Weighted Anderson clusters for the spin-(½, 3/2, 3/2, ½) Heisenberg orthogonal-dimer chain

Each cell n ∈ ℤ has spins aₙ, bₙ, cₙ and dₙ of lengths ½, 3/2, 3/2 and ½ (ħ = 1), and

H = Σₙ [aₙ·bₙ + aₙ·cₙ + bₙ·dₙ + cₙ·dₙ − 0.5 (bₙ·cₙ + dₙ·aₙ₊₁)].

Bound the ground-state energy per cell, e, by sharing each coupling among its copies in a finite cluster, equally and then optimally.

Gaps and percentage ranges come from the printed, rounded bounds, and the ranges are rounded outwards (lower ends down, upper ends up).

If the translates of K add up to H, then e is at least K's lowest level. All bounds are verified and rounded outwards. On the consecutive sites a₁, b₁, c₁, d₁, a₂ (written a₁…a₂), equal shares give

K = a₁·b₁ + a₁·c₁ + b₁·d₁ + c₁·d₁ − (1/2) (b₁·c₁ + d₁·a₂).

The sectors of K begin at −2.75 for total spin ½ (6 multiplets), −5.25 for 3/2 (8), −5.059 for 5/2 (7), −2.172 for 7/2 (4) and 1.75 for 9/2 (1). So e ≥ −5.25.

On a₁…b₂, equal shares give

K = (1/2) (a₁·b₁ + a₂·b₂) + a₁·c₁ + b₁·d₁ + c₁·d₁ − (1/2) (b₁·c₁ + d₁·a₂).

The lowest sectors of K begin at −4.400 for total spin 0 (8 multiplets), −5.229 for 1 (21), −5.273 for 2 (25) and −5.3314 for 3 (20). So e ≥ −5.332.

The lowest multiplet has ⟨a₁·b₁⟩ = −0.89 and ⟨a₂·b₂⟩ = −1.23. To first order, moving part of a positive coupling to a copy with a higher mean raises the level. Optimizing and rounding gives

K = (11/12) a₁·b₁ + (1/12) a₂·b₂ + a₁·c₁ + b₁·d₁ + c₁·d₁ − 0.5 b₁·c₁ − 0.5 d₁·a₂.

The lowest sectors of K begin at −5.105 for total spin 0, −5.150 for 1, −5.191 for 2 and −5.2313 for 3. So e ≥ −5.232.

Matrix-product states of bond dimension χ give e ≤ −4.916 (χ = 2), −5.1876 (χ = 4) and −5.18778 (χ = 8 to 48). For 9 of the 17 clusters tried, picked by their results, the table has the lower bound with equal shares, that level's total spin, and the bound with optimized shares. A gap is the distance to −5.18778 as a fraction of |e| ≈ 5.18778.

cluster | spins | states | equal shares | total spin | gap | optimized | gap | time
a₁…a₂ | 5 | 128 | −5.25 | 3/2 | 1.2% | −5.25 | 1.2% | 0.01 s
b₁…c₂ | 6 | 1024 | −5.1948 | 5 | 0.14% | −5.1948 | 0.14% | 0.01 s
a₁…c₂ | 7 | 2048 | −5.1935 | 9/2 | 0.11% | −5.1916 | 0.074% | 0.08 s
a₁…d₂ | 8 | 4096 | −5.1930 | 4 | 0.10% | −5.18873 | 0.018% | 0.1 s
b₁…a₃ | 8 | 4096 | −5.218 | 4 | 0.58% | −5.1916 | 0.074% | 0.1 s
c₁…b₃ | 8 | 4096 | −5.483 | 4 | 5.7% | −5.230 | 0.81% | 0.3 s
d₁…c₃ | 8 | 4096 | −5.218 | 4 | 0.58% | −5.1916 | 0.074% | 0.1 s
a₁…a₃ | 9 | 8192 | −5.217 | 7/2 | 0.56% | −5.18873 | 0.018% | 0.2 s
d₁…a₄ | 10 | 16384 | −5.226 | 3 | 0.74% | −5.18873 | 0.018% | 1 s

So −5.18873 ≤ e ≤ −5.18778. The lower bound comes from the row a₁…d₂, whose shares are listed below. On a₁…c₂ optimizing gains 0.0019. With the rest kept equal, reweighting aₙ·bₙ and aₙ·cₙ alone recovers over 99.9% of the unrounded gain; bₙ·cₙ alone, under 0.1%.

On a₁…d₂, the rounded shares below, listed from left to right, prove e ≥ −5.18873. At the optimum, some state of the lowest level gives all copies of a term one mean. The means are uncertified.

term | copies' means at equal shares | new shares | common mean at the optimum | trial state
aₙ·bₙ | −1.00, −0.99 | 0.1, 0.9 | −0.998 | −0.998
aₙ·cₙ | −1.00, −0.99 | 0.1, 0.9 | −0.998 | −0.998
bₙ·dₙ | −0.99, −1.00 | 0.9, 0.1 | −0.998 | −0.998
cₙ·dₙ | −0.99, −1.00 | 0.9, 0.1 | −0.998 | −0.998
bₙ·cₙ | 2.25, 2.25 | −0.25, −0.25 | 2.250 | 2.250
dₙ·aₙ₊₁ | 0.16 | −0.5 | 0.142 | 0.139

The classical energy is −4.25, so fluctuations deepen it by 22.0 to 22.1%. Linear spin-wave theory gives −5.1538, above [−5.18873, −5.18778].

With coupling J on bₙ·cₙ and dₙ·aₙ₊₁, the cluster a₁…b₂ has these rounded best shares. The upper bounds use χ ≤ 16.

J | equal-share bound | shares of aₙ·bₙ | e ≥ | e ≤
−0.25 | −4.743 | 1, 0 | −4.625 | −4.592
−0.75 | −5.927 | 0.9, 0.1 | −5.849 | −5.786
−1 | −6.528 | 0.8, 0.2 | −6.468 | −6.387
−1.5 | −7.741 | 0.75, 0.25 | −7.704 | −7.596